What an optimal T2′ certificate looks like

Example 1: the germyl radical, in 6-31G*

The germyl radical (GeH₃, SMILES [GeH3]). Its nuclei are fixed at these points, in Å:
Ge 0 0.057 0
H2 −0.694 −0.612 −1.202
H3 1.388 −0.612 0
H4 −0.694 −0.612 1.202
We keep 7 electrons in 24 localized ROHF/6-31G* orbitals of the doublet, and freeze 28 core electrons. Filled in Hartree–Fock: 1 = σ(Ge–H2), 2 = σ(Ge–H3), 3 = σ(Ge–H4). Half filled: 4 = sp(Ge). Empty: 5 = σ*(Ge–H2), 6 = σ*(Ge–H3), 7 = σ*(Ge–H4). Outer (empty, and beyond the valence shells): 8–21 = s, px, py, pz, dxy, dyz, dz², dxz, dx²−y², dxy′, dyz′, dz²′, dxz′, dx²−y²′ on Ge; 22 = s on H2; 23 = s on H3; 24 = s on H4.

H is the Hamiltonian in these orbitals, defined by its integrals rounded to doubles, and E₀ is its lowest doublet energy, in this finite basis and not the continuum. Energies are in millihartree, measured from the Hartree–Fock energy, rounded to −2076.76415 hartree. Hartree–Fock means the solution that our iterations reach, which need not be the lowest. Bounds are proved, rounding errors included, and other numbers are only computed. The bounds are rounded outwards, and the windows between them come from the printed numbers. A solve can stop short of its optimum, usually by under 0.1 millihartree, so two solves of the same program can differ slightly.

A lower bound L comes from a semidefinite program that writes H − L as a sum of squares, plus terms that vanish at this electron number and spin. The P, Q and G conditions supply the squares O†O in which O is a sum of terms a_p a_q (P), of terms a†_p a†_q (Q), or of terms a†_p a_q and a constant (G). The T2′ condition supplies (C + u)†(C + u) + (C + v)(C + v)†, whose three-body parts cancel. Here C is a sum of cubic terms a†_p a_q a_r, and u and v are sums of single annihilators. We take the state with S_z = S, and use the terms of T2′ that change S_z by ½. The dual program minimizes the energy over one- and two-electron density matrices that give the vanishing terms a zero mean and no allowed square a negative one. No real state need have these relaxed density matrices. A square's mean is a quadratic form in its coefficients, so each condition says that this form's matrix has no negative eigenvalue. To write it, we normal-order the terms with respect to Hartree–Fock, and count distinct products of spin-orbital operators as orthonormal.

An upper bound comes from a trial state, for which we try two or more choices of orbitals and starting point, suggested by a rough solve with T2′, and keep the most promising. Apart from the bound, we compute the state's second-order perturbation correction, from a random sample of its terms if there are too many to sum. After the rough solve, each solve starts near the trial state's density matrices or from an earlier solution, so a relaxed value that hardly affects the lower bound can stay too close to the trial state's.

A selected-CI trial state of about 930,000 determinants in natural orbitals gives E₀ ≤ −94.8, and second-order perturbation theory would lower its energy by 0.01. P, Q and G give E₀ ≥ −114.2, so the window between the bounds is 19.4 wide. Adding T2′ gives E₀ ≥ −95.4, a window of 0.6.

Where the energy is. The pair energy of two occupied orbitals is the mean of the terms of H that move an electron from each into the empty orbitals.
pair (a selection) | in the trial state | relaxed, with P, Q and G | relaxed, with T2′ too
1,1: σ(Ge–H2), σ(Ge–H2) | −17.7 | −21.1 | −17.8
1,3: σ(Ge–H2), σ(Ge–H4) | −4.3 | −5.3 | −4.3
3,4: σ(Ge–H4), sp(Ge) | −5.4 | −6.7 | −5.4
4,4: sp(Ge), sp(Ge) | −0.1 | −0.4 | −0.2

Where the slack is. The certificate isn't unique, since a conserved quantity such as N̂ times an annihilator can be moved between C and u and v. We move all of those out of C, which makes its coefficients traceless. A block's weight is the sum of its squared coefficients, its rank counts its orthogonal squares that weigh over 1 millihartree, and its slack is the mean of its squares in the trial state. The slacks add up to the window, apart from rounding. With T2′, the ranks can depend on how many squares our solver starts with, and need not be what the optimum requires. With P, Q and G alone:
block | rank | weight | slack
same-spin P | 395 | 50000 | 2.43
opposite-spin P | 412 | 61000 | 4.66
same-spin Q | 0 | under 1 | 0.00
opposite-spin Q | 3 | 670 | 1.21
spin-conserving G | 214 | 36000 | 8.76
spin-flip G | 226 | 19000 | 2.22
With T2′:
block | rank | weight | slack
same-spin P | 173 | 5500 | 0.00
opposite-spin P | 144 | 9000 | 0.02
same-spin Q | 0 | under 1 | 0.00
opposite-spin Q | 1 | 2.2 | 0.00
spin-conserving G | 32 | 840 | 0.04
spin-flip G | 35 | 200 | 0.00
T2′ | 56 | 56000 | 0.41

Dressed annihilators. The Hartree–Fock state is annihilated by a_s if s is empty and by a†_s if s is filled. So call a_s the leading term of s, in u if s is empty and in v if it is filled. Let Z be the Gram matrix of the T2′ squares' coefficients, and let W be its block on the leading terms. Column s of Z W⁻¹ defines a square τ_s with the coefficient 1 on the leading term of s and 0 on the other leading terms. Here W is nearly singular, so in forming the τ_s we don't count the leading term of 4↓. With no repulsion, W could be f − μ on the empty orbitals and μ − f on the filled ones, for the Fock matrix f and a Fermi level μ. The table compares them, for the valence orbitals and one outer orbital of each type. It then gives, in thousandths, the trial state's mean of the leading term's square alone (n_s or 1 − n_s, for one spin), its mean of τ_s, and the mean of τ_s at the relaxed density matrices of P, Q and G, where a negative value is a violation. We start the solver with each W_ss near |f_ss − μ|. We stop it once the bound has settled, so a W_ss that hardly affects the bound can still be well off its optimal value.
orbital (a selection) | f_ss | W_ss | leading term alone | τ_s | τ_s, relaxed
1↑ σ(Ge–H2) | −555 | 321 | 20.0 | 0.11 | −6.9
1↓ σ(Ge–H2) | −529 | 204 | 22.2 | 0.20 | −5.8
2↑ σ(Ge–H3) | −555 | 321 | 20.0 | 0.11 | −6.9
2↓ σ(Ge–H3) | −529 | 204 | 22.2 | 0.20 | −5.8
3↑ σ(Ge–H4) | −555 | 321 | 20.0 | 0.11 | −6.9
3↓ σ(Ge–H4) | −529 | 204 | 22.2 | 0.20 | −5.8
4↑ sp(Ge) | −363 | 149 | 16.6 | 0.16 | −0.7
4↓ sp(Ge) | 39 | 6 | 10.2 | – | –
5↑ σ*(Ge–H2) | 372 | 225 | 15.7 | 0.11 | −4.9
5↓ σ*(Ge–H2) | 402 | 327 | 12.3 | 0.05 | −2.9
6↑ σ*(Ge–H3) | 372 | 225 | 15.7 | 0.11 | −4.9
6↓ σ*(Ge–H3) | 402 | 327 | 12.3 | 0.05 | −2.9
7↑ σ*(Ge–H4) | 372 | 225 | 15.7 | 0.11 | −4.9
7↓ σ*(Ge–H4) | 402 | 327 | 12.3 | 0.05 | −2.9
8↑ outer s(Ge) | 266 | 205 | 1.3 | 0.01 | −0.2
9↑ outer px(Ge) | 274 | 216 | 1.6 | 0.02 | 0.1
12↑ outer dxy(Ge) | 1891 | 1643 | 2.2 | 0.01 | −0.8
22↑ outer s(H2) | 1037 | 864 | 1.3 | 0.01 | 0.0

Off the diagonal, for spin up:
orbitals (a selection) | f_st | W_st
1,3 (occupied) | −87 | 73
2,4 (occupied) | −31 | 25
16,21 (empty) | −1518 | −1438
14,19 (empty) | −1476 | −1400
12,17 (empty) | −1463 | −1381
15,20 (empty) | −1455 | −1381

Double excitations. If the state has the amplitude t on the excitation i↑ j↓ → a↑ b↓, then to first order τ_a needs the term −t a†_b↓ a_j↓ a_i↑ and τ_i the term t a†_j↓ a_b↓ a_a↑, in order to vanish on it. First-order perturbation theory with the diagonal of f gives t = −(ai|bj)/Δ, where Δ = f_aa + f_bb − f_ii − f_jj. The trial state's counterpart is ⟨a†_a↑ a†_b↓ a_j↓ a_i↑⟩.
i,j → a,b (a selection) | (ai|bj) | Δ | first-order t | trial state | coefficient in τ_a | in τ_i
1,1 → 11,11: σ(Ge–H2), σ(Ge–H2) → outer pz(Ge), outer pz(Ge) | 13 | 1638 | −0.008 | −0.009 | 0.011 | −0.009
1,1 → 22,22: σ(Ge–H2), σ(Ge–H2) → outer s(H2), outer s(H2) | 70 | 3164 | −0.022 | −0.024 | 0.025 | −0.015
1,3 → 5,5: σ(Ge–H2), σ(Ge–H4) → σ*(Ge–H2), σ*(Ge–H2) | −7 | 1858 | 0.004 | 0.012 | −0.013 | 0.009
2,2 → 6,4: σ(Ge–H3), σ(Ge–H3) → σ*(Ge–H3), sp(Ge) | 33 | 1495 | −0.022 | −0.039 | 0.041 | −0.041
2,2 → 6,6: σ(Ge–H3), σ(Ge–H3) → σ*(Ge–H3), σ*(Ge–H3) | 110 | 1858 | −0.059 | −0.086 | 0.091 | −0.075
2,2 → 9,9: σ(Ge–H3), σ(Ge–H3) → outer px(Ge), outer px(Ge) | 15 | 1638 | −0.009 | −0.011 | 0.015 | −0.011
2,2 → 23,9: σ(Ge–H3), σ(Ge–H3) → outer s(H3), outer px(Ge) | 13 | 2401 | −0.005 | −0.011 | 0.011 | −0.011
3,1 → 5,5: σ(Ge–H4), σ(Ge–H2) → σ*(Ge–H2), σ*(Ge–H2) | −7 | 1858 | 0.004 | 0.010 | −0.012 | 0.010
3,3 → 6,6: σ(Ge–H4), σ(Ge–H4) → σ*(Ge–H3), σ*(Ge–H3) | 18 | 1858 | −0.010 | −0.012 | 0.013 | −0.015
3,3 → 11,24: σ(Ge–H4), σ(Ge–H4) → outer pz(Ge), outer s(H4) | 11 | 2401 | −0.005 | −0.009 | 0.008 | −0.007
3,3 → 14,14: σ(Ge–H4), σ(Ge–H4) → outer dz²(Ge), outer dz²(Ge) | 26 | 4898 | −0.005 | −0.010 | 0.011 | −0.010
3,3 → 24,11: σ(Ge–H4), σ(Ge–H4) → outer s(H4), outer pz(Ge) | 11 | 2401 | −0.005 | −0.009 | 0.010 | −0.009
4,1 → 5,4: sp(Ge), σ(Ge–H2) → σ*(Ge–H2), sp(Ge) | 2 | 1303 | −0.002 | −0.009 | 0.011 | −0.008
4,2 → 6,6: sp(Ge), σ(Ge–H3) → σ*(Ge–H3), σ*(Ge–H3) | −23 | 1666 | 0.014 | 0.024 | −0.025 | 0.021
4,2 → 10,4: sp(Ge), σ(Ge–H3) → outer py(Ge), sp(Ge) | −11 | 1207 | 0.009 | 0.012 | −0.013 | 0.003
4,2 → 10,9: sp(Ge), σ(Ge–H3) → outer py(Ge), outer px(Ge) | 12 | 1448 | −0.008 | −0.011 | 0.011 | −0.010
4,2 → 16,4: sp(Ge), σ(Ge–H3) → outer dx²−y²(Ge), sp(Ge) | −16 | 2819 | 0.006 | 0.012 | −0.013 | 0.009
4,3 → 10,7: sp(Ge), σ(Ge–H4) → outer py(Ge), σ*(Ge–H4) | −16 | 1570 | 0.010 | 0.013 | −0.014 | 0.010
4,3 → 10,11: sp(Ge), σ(Ge–H4) → outer py(Ge), outer pz(Ge) | 11 | 1448 | −0.008 | −0.010 | 0.010 | −0.009
4,3 → 16,4: sp(Ge), σ(Ge–H4) → outer dx²−y²(Ge), sp(Ge) | −16 | 2819 | 0.006 | 0.012 | −0.013 | 0.010

Other terms. These are the largest coefficients of a†_p↓ a_q↓ a_r↑ in some of the τ_s for spin up. Before each we give the integral (sr|pq), to which its product with a†_s contributes.

τ_2, led by σ(Ge–H3):
p,q,r | (sr|pq) | coefficient
23,23,2: outer s(H3), outer s(H3), σ(Ge–H3) | 472 | −0.20
23,23,6: outer s(H3), outer s(H3), σ*(Ge–H3) | −137 | 0.19
23,6,23: outer s(H3), σ*(Ge–H3), outer s(H3) | −71 | 0.12
2,2,6: σ(Ge–H3), σ(Ge–H3), σ*(Ge–H3) | −76 | 0.11
23,2,23: outer s(H3), σ(Ge–H3), outer s(H3) | 70 | −0.11
6,6,2: σ*(Ge–H3), σ*(Ge–H3), σ(Ge–H3) | 471 | −0.11
6,23,2: σ*(Ge–H3), outer s(H3), σ(Ge–H3) | 112 | −0.11
2,2,2: σ(Ge–H3), σ(Ge–H3), σ(Ge–H3) | 550 | −0.09

τ_6, led by σ*(Ge–H3):
p,q,r | (sr|pq) | coefficient
2,2,4: σ(Ge–H3), σ(Ge–H3), sp(Ge) | 55 | 0.12
2,6,2: σ(Ge–H3), σ*(Ge–H3), σ(Ge–H3) | 110 | 0.10
23,6,23: outer s(H3), σ*(Ge–H3), outer s(H3) | 85 | 0.10
23,23,4: outer s(H3), outer s(H3), sp(Ge) | 54 | 0.10
15,6,15: outer dxz(Ge), σ*(Ge–H3), outer dxz(Ge) | 24 | 0.10
7,6,7: σ*(Ge–H4), σ*(Ge–H3), σ*(Ge–H4) | 17 | 0.10
5,6,5: σ*(Ge–H2), σ*(Ge–H3), σ*(Ge–H2) | 17 | 0.10
12,6,12: outer dxy(Ge), σ*(Ge–H3), outer dxy(Ge) | 34 | 0.10

τ_10, led by outer py(Ge):
p,q,r | (sr|pq) | coefficient
4,4,4: sp(Ge), sp(Ge), sp(Ge) | −73 | −0.06
10,10,4: outer py(Ge), outer py(Ge), sp(Ge) | −24 | 0.05
8,8,4: outer s(Ge), outer s(Ge), sp(Ge) | −17 | 0.04
10,4,4: outer py(Ge), sp(Ge), sp(Ge) | 35 | 0.04
8,4,8: outer s(Ge), sp(Ge), outer s(Ge) | 9 | −0.03
23,6,10: outer s(H3), σ*(Ge–H3), outer py(Ge) | 6 | −0.03
24,7,10: outer s(H4), σ*(Ge–H4), outer py(Ge) | 6 | −0.03
22,5,10: outer s(H2), σ*(Ge–H2), outer py(Ge) | 6 | −0.03

τ_16, led by outer dx²−y²(Ge):
p,q,r | (sr|pq) | coefficient
4,4,4: sp(Ge), sp(Ge), sp(Ge) | −46 | −0.06
21,16,16: outer dx²−y²′(Ge), outer dx²−y²(Ge), outer dx²−y²(Ge) | −167 | −0.03
16,16,16: outer dx²−y²(Ge), outer dx²−y²(Ge), outer dx²−y²(Ge) | 665 | 0.03
4,16,4: sp(Ge), outer dx²−y²(Ge), sp(Ge) | 38 | 0.03
2,2,2: σ(Ge–H3), σ(Ge–H3), σ(Ge–H3) | 27 | 0.03
8,16,8: outer s(Ge), outer dx²−y²(Ge), outer s(Ge) | 6 | 0.03
9,16,9: outer px(Ge), outer dx²−y²(Ge), outer px(Ge) | 14 | 0.03
3,16,3: σ(Ge–H4), outer dx²−y²(Ge), σ(Ge–H4) | 13 | 0.02

How the squares rebuild H. The term a†_s↑ a†_p↓ a_q↓ a_r↑ has the coefficient (sr|pq) in H. The T2′ squares supply it through products of a cubic term with a single operator from u or v, which can carry any of the four indices, and through products of two cubic terms. Up to rounding, the parts in each row add up to the integral.
integral (a selection) | value | single s | single r | single p | single q | two cubic terms | P | Q and G
(2,4|2,6) | 33 | 8 | 3 | 6 | 12 | 3 | 1 | 0
(2,4|6,12) | 22 | 10 | 2 | 0 | 6 | 3 | 0 | 1
(2,4|6,23) | −20 | −4 | −7 | −1 | −5 | −1 | −1 | 0
(2,4|16,4) | −16 | −6 | −5 | −1 | 0 | −4 | 0 | 0
(2,6|23,6) | −65 | −20 | −12 | −9 | −14 | 0 | −13 | 2
(2,23|6,23) | −71 | −11 | −29 | 0 | −22 | −1 | −7 | 0
(3,7|3,7) | 110 | 23 | 23 | 16 | 31 | 5 | 11 | 2
(3,24|3,24) | 70 | 5 | 23 | 3 | 26 | 2 | 11 | 1
(4,10|13,18) | 28 | −1 | 2 | 2 | 25 | 2 | 0 | −1
(4,10|16,21) | 27 | −1 | 0 | 2 | 24 | 3 | 0 | −1
(14,19|14,19) | 105 | 4 | 47 | 2 | 45 | 3 | 5 | −1
(15,20|15,20) | 106 | 4 | 46 | 1 | 46 | 3 | 6 | −1

Example 2: the germyl radical with its Ge–H2, Ge–H3 and Ge–H4 bonds stretched to 2.20 Å, in cc-pVDZ

The definitions and methods carry over from above, with every symbol now referring to this example.

The germyl radical (GeH₃, SMILES [GeH3]), with its Ge–H2, Ge–H3 and Ge–H4 bonds stretched from 1.54 to 2.20 Å. Its nuclei are fixed at these points, in Å:
Ge 0 0.082 0
H2 −0.991 −0.874 −1.716
H3 1.982 −0.874 0
H4 −0.991 −0.874 1.716
We keep 7 electrons in 28 localized ROHF/cc-pVDZ orbitals of the doublet, and freeze 28 core electrons. Filled in Hartree–Fock: 1 = σ(H2–Ge–H3), 2 = σ(Ge–H3), 3 = σ(H3–Ge–H4). Half filled: 4 = sp(Ge). Empty: 5 = σ*(Ge–H2), 6 = σ*(Ge–H3), 7 = σ*(Ge–H4). Outer (empty, and beyond the valence shells): 8–16 = s, px, py, pz, dxy, dyz, dz², dxz, dx²−y² on Ge; 17–20 = s, px, py, pz on H2; 21–24 = s, px, py, pz on H3; 25–28 = s, px, py, pz on H4.

Energies are in millihartree, measured from the Hartree–Fock energy, rounded to −2076.84270 hartree.

A selected-CI trial state of about 990,000 determinants in natural orbitals gives E₀ ≤ −160.5, and second-order perturbation theory would lower its energy by 0.19. P, Q and G give E₀ ≥ −186.3, so the window between the bounds is 25.8 wide. Adding T2′ gives E₀ ≥ −162.1, a window of 1.6.

Where the energy is.
pair (a selection) | in the trial state | relaxed, with P, Q and G | relaxed, with T2′ too
1,1: σ(H2–Ge–H3), σ(H2–Ge–H3) | −20.6 | −21.9 | −20.6
1,3: σ(H2–Ge–H3), σ(H3–Ge–H4) | −13.1 | −13.8 | −13.1
2,2: σ(Ge–H3), σ(Ge–H3) | −10.9 | −16.5 | −11.1
2,3: σ(Ge–H3), σ(H3–Ge–H4) | −12.1 | −14.4 | −12.2
2,4: σ(Ge–H3), sp(Ge) | −6.3 | −8.5 | −6.5
3,4: σ(H3–Ge–H4), sp(Ge) | −10.6 | −11.8 | −10.7
4,4: sp(Ge), sp(Ge) | −0.9 | −1.8 | −1.0

Where the slack is. With P, Q and G alone:
block | rank | weight | slack
same-spin P | 533 | 53000 | 2.06
opposite-spin P | 588 | 63000 | 5.56
same-spin Q | 0 | under 1 | 0.00
opposite-spin Q | 5 | 380 | 1.65
spin-conserving G | 156 | 31000 | 12.59
spin-flip G | 130 | 10000 | 3.79
With T2′:
block | rank | weight | slack
same-spin P | 255 | 13000 | 0.02
opposite-spin P | 204 | 21000 | 0.07
same-spin Q | 0 | under 1 | 0.00
opposite-spin Q | 0 | under 1 | 0.00
spin-conserving G | 23 | 2200 | 0.14
spin-flip G | 16 | 200 | 0.00
T2′ | 64 | 44000 | 1.24

Dressed annihilators. Here W is nearly singular, so in forming the τ_s we don't count the leading terms of 4↑ and 4↓.
orbital (a selection) | f_ss | W_ss | leading term alone | τ_s | τ_s, relaxed
1↑ σ(H2–Ge–H3) | −402 | 92 | 67.5 | 1.15 | −17.9
1↓ σ(H2–Ge–H3) | −364 | 30 | 86.8 | 3.49 | −17.6
2↑ σ(Ge–H3) | −650 | 277 | 27.0 | 0.38 | −17.9
2↓ σ(Ge–H3) | −592 | 195 | 43.4 | 0.68 | −27.7
3↑ σ(H3–Ge–H4) | −402 | 92 | 67.5 | 1.14 | −18.0
3↓ σ(H3–Ge–H4) | −364 | 30 | 86.8 | 3.50 | −17.6
4↑ sp(Ge) | −369 | 57 | 56.8 | – | –
4↓ sp(Ge) | −51 | 3 | 59.7 | – | –
5↑ σ*(Ge–H2) | 109 | 94 | 60.8 | 0.96 | −11.5
5↓ σ*(Ge–H2) | 149 | 159 | 43.2 | 0.36 | −8.0
6↑ σ*(Ge–H3) | 109 | 94 | 60.9 | 0.96 | −11.4
6↓ σ*(Ge–H3) | 149 | 159 | 43.3 | 0.36 | −8.0
7↑ σ*(Ge–H4) | 109 | 94 | 60.8 | 0.96 | −11.4
7↓ σ*(Ge–H4) | 149 | 159 | 43.2 | 0.36 | −8.0
8↑ outer s(Ge) | 493 | 447 | 2.5 | 0.03 | −0.1
9↑ outer px(Ge) | 465 | 438 | 1.6 | 0.04 | −0.2
12↑ outer dxy(Ge) | 619 | 552 | 3.5 | 0.05 | −1.6
17↑ outer s(H2) | 664 | 561 | 1.6 | 0.03 | 0.0
18↑ outer px(H2) | 1563 | 1257 | 0.5 | 0.01 | −0.1

Off the diagonal, for spin up:
orbitals (a selection) | f_st | W_st
2,4 (occupied) | −51 | 41
1,2 (occupied) | −18 | 14
12,22 (empty) | −194 | −166
7,25 (empty) | 158 | 100
21,22 (empty) | −151 | −117
16,23 (empty) | −143 | −118

Double excitations.
i,j → a,b (a selection) | (ai|bj) | Δ | first-order t | trial state | coefficient in τ_a | in τ_i
1,1 → 5,4: σ(H2–Ge–H3), σ(H2–Ge–H3) → σ*(Ge–H2), sp(Ge) | 39 | 824 | −0.047 | −0.093 | 0.104 | −0.112
1,1 → 6,4: σ(H2–Ge–H3), σ(H2–Ge–H3) → σ*(Ge–H3), sp(Ge) | 17 | 824 | −0.021 | −0.046 | 0.049 | −0.058
1,1 → 6,6: σ(H2–Ge–H3), σ(H2–Ge–H3) → σ*(Ge–H3), σ*(Ge–H3) | 43 | 1024 | −0.042 | −0.068 | 0.081 | −0.066
1,3 → 7,7: σ(H2–Ge–H3), σ(H3–Ge–H4) → σ*(Ge–H4), σ*(Ge–H4) | 19 | 1024 | −0.019 | −0.032 | 0.035 | −0.032
2,2 → 5,5: σ(Ge–H3), σ(Ge–H3) → σ*(Ge–H2), σ*(Ge–H2) | 43 | 1500 | −0.029 | −0.036 | 0.038 | −0.043
2,2 → 6,6: σ(Ge–H3), σ(Ge–H3) → σ*(Ge–H3), σ*(Ge–H3) | 52 | 1500 | −0.035 | −0.047 | 0.050 | −0.052
2,3 → 6,6: σ(Ge–H3), σ(H3–Ge–H4) → σ*(Ge–H3), σ*(Ge–H3) | 21 | 1272 | −0.017 | −0.033 | 0.037 | −0.009
3,1 → 6,4: σ(H3–Ge–H4), σ(H2–Ge–H3) → σ*(Ge–H3), sp(Ge) | −17 | 824 | 0.021 | 0.043 | −0.048 | 0.049
3,1 → 6,6: σ(H3–Ge–H4), σ(H2–Ge–H3) → σ*(Ge–H3), σ*(Ge–H3) | −37 | 1024 | 0.036 | 0.064 | −0.069 | 0.058
3,1 → 7,7: σ(H3–Ge–H4), σ(H2–Ge–H3) → σ*(Ge–H4), σ*(Ge–H4) | 19 | 1024 | −0.019 | −0.033 | 0.036 | −0.028
3,2 → 6,4: σ(H3–Ge–H4), σ(Ge–H3) → σ*(Ge–H3), sp(Ge) | 24 | 1052 | −0.023 | −0.032 | 0.042 | −0.047
3,3 → 7,7: σ(H3–Ge–H4), σ(H3–Ge–H4) → σ*(Ge–H4), σ*(Ge–H4) | 85 | 1024 | −0.083 | −0.135 | 0.155 | −0.126
4,1 → 5,4: sp(Ge), σ(H2–Ge–H3) → σ*(Ge–H2), sp(Ge) | −16 | 791 | 0.020 | 0.045 | −0.036 | –
4,1 → 5,5: sp(Ge), σ(H2–Ge–H3) → σ*(Ge–H2), σ*(Ge–H2) | −43 | 991 | 0.043 | 0.086 | −0.084 | –
4,1 → 6,6: sp(Ge), σ(H2–Ge–H3) → σ*(Ge–H3), σ*(Ge–H3) | 31 | 991 | −0.031 | −0.063 | 0.060 | –
4,2 → 6,4: sp(Ge), σ(Ge–H3) → σ*(Ge–H3), sp(Ge) | −21 | 1019 | 0.021 | 0.036 | −0.030 | –

Other terms.

τ_1, led by σ(H2–Ge–H3):
p,q,r | (sr|pq) | coefficient
20,1,20: outer pz(H2), σ(H2–Ge–H3), outer pz(H2) | 57 | −0.30
18,18,1: outer px(H2), outer px(H2), σ(H2–Ge–H3) | 416 | −0.26
18,4,18: outer px(H2), sp(Ge), outer px(H2) | −29 | 0.26
18,1,18: outer px(H2), σ(H2–Ge–H3), outer px(H2) | 57 | −0.26
19,19,1: outer py(H2), outer py(H2), σ(H2–Ge–H3) | 417 | −0.26
18,18,5: outer px(H2), outer px(H2), σ*(Ge–H2) | −166 | 0.26
20,4,20: outer pz(H2), sp(Ge), outer pz(H2) | −28 | 0.25
20,20,1: outer pz(H2), outer pz(H2), σ(H2–Ge–H3) | 419 | −0.24

τ_6, led by σ*(Ge–H3):
p,q,r | (sr|pq) | coefficient
23,23,6: outer py(H3), outer py(H3), σ*(Ge–H3) | 440 | 0.26
24,24,6: outer pz(H3), outer pz(H3), σ*(Ge–H3) | 439 | 0.23
23,23,3: outer py(H3), outer py(H3), σ(H3–Ge–H4) | −117 | −0.23
23,23,1: outer py(H3), outer py(H3), σ(H2–Ge–H3) | 117 | 0.23
23,3,23: outer py(H3), σ(H3–Ge–H4), outer py(H3) | −37 | −0.22
23,1,23: outer py(H3), σ(H2–Ge–H3), outer py(H3) | 37 | 0.22
22,6,22: outer px(H3), σ*(Ge–H3), outer px(H3) | 59 | 0.22
22,22,6: outer px(H3), outer px(H3), σ*(Ge–H3) | 446 | 0.21

τ_14, led by outer dz²(Ge):
p,q,r | (sr|pq) | coefficient
13,4,5: outer dyz(Ge), sp(Ge), σ*(Ge–H2) | −18 | −0.03
13,4,7: outer dyz(Ge), sp(Ge), σ*(Ge–H4) | 18 | 0.03
23,23,6: outer py(H3), outer py(H3), σ*(Ge–H3) | −44 | −0.03
13,13,2: outer dyz(Ge), outer dyz(Ge), σ(Ge–H3) | 11 | 0.02
5,2,7: σ*(Ge–H2), σ(Ge–H3), σ*(Ge–H4) | −27 | −0.02
7,2,5: σ*(Ge–H4), σ(Ge–H3), σ*(Ge–H2) | −27 | −0.02
4,4,4: sp(Ge), sp(Ge), sp(Ge) | −17 | −0.02
11,8,5: outer pz(Ge), outer s(Ge), σ*(Ge–H2) | −25 | −0.02

τ_15, led by outer dxz(Ge):
p,q,r | (sr|pq) | coefficient
13,4,6: outer dyz(Ge), sp(Ge), σ*(Ge–H3) | 20 | 0.03
27,27,7: outer py(H4), outer py(H4), σ*(Ge–H4) | −55 | −0.02
19,19,5: outer py(H2), outer py(H2), σ*(Ge–H2) | 55 | 0.02
1,2,1: σ(H2–Ge–H3), σ(Ge–H3), σ(H2–Ge–H3) | 21 | 0.02
3,2,3: σ(H3–Ge–H4), σ(Ge–H3), σ(H3–Ge–H4) | −21 | −0.02
11,8,6: outer pz(Ge), outer s(Ge), σ*(Ge–H3) | 24 | 0.02
1,2,5: σ(H2–Ge–H3), σ(Ge–H3), σ*(Ge–H2) | 32 | 0.02
3,2,7: σ(H3–Ge–H4), σ(Ge–H3), σ*(Ge–H4) | 32 | 0.02

How the squares rebuild H.
integral (a selection) | value | single s | single r | single p | single q | two cubic terms | P | Q and G
(1,4|1,4) | 37 | 12 | 4 | 8 | −1 | 11 | 3 | 0
(1,4|1,5) | 39 | 6 | 5 | 3 | 16 | 9 | 0 | 0
(1,5|1,5) | 85 | 13 | 16 | 7 | 23 | 17 | 7 | 2
(1,5|4,5) | −43 | −7 | −9 | 0 | −14 | −11 | −1 | −1
(1,5|17,5) | −59 | −16 | −9 | −6 | −6 | −13 | −11 | 2
(1,19|1,19) | 58 | 0 | 23 | 0 | 23 | 3 | 7 | 1
(1,19|5,19) | −54 | −2 | −26 | 0 | −28 | 0 | 2 | 0
(2,3|2,3) | 63 | 22 | 1 | 20 | 3 | 11 | 2 | 3
(2,4|2,4) | 58 | 22 | 1 | 17 | 0 | 9 | 3 | 6
(2,4|8,10) | 39 | 17 | 1 | 3 | 4 | 6 | 4 | 4
(6,21|6,21) | 67 | 2 | 31 | 1 | 22 | 6 | 6 | −1
(6,22|6,22) | 59 | 2 | 27 | 1 | 30 | −3 | 2 | −1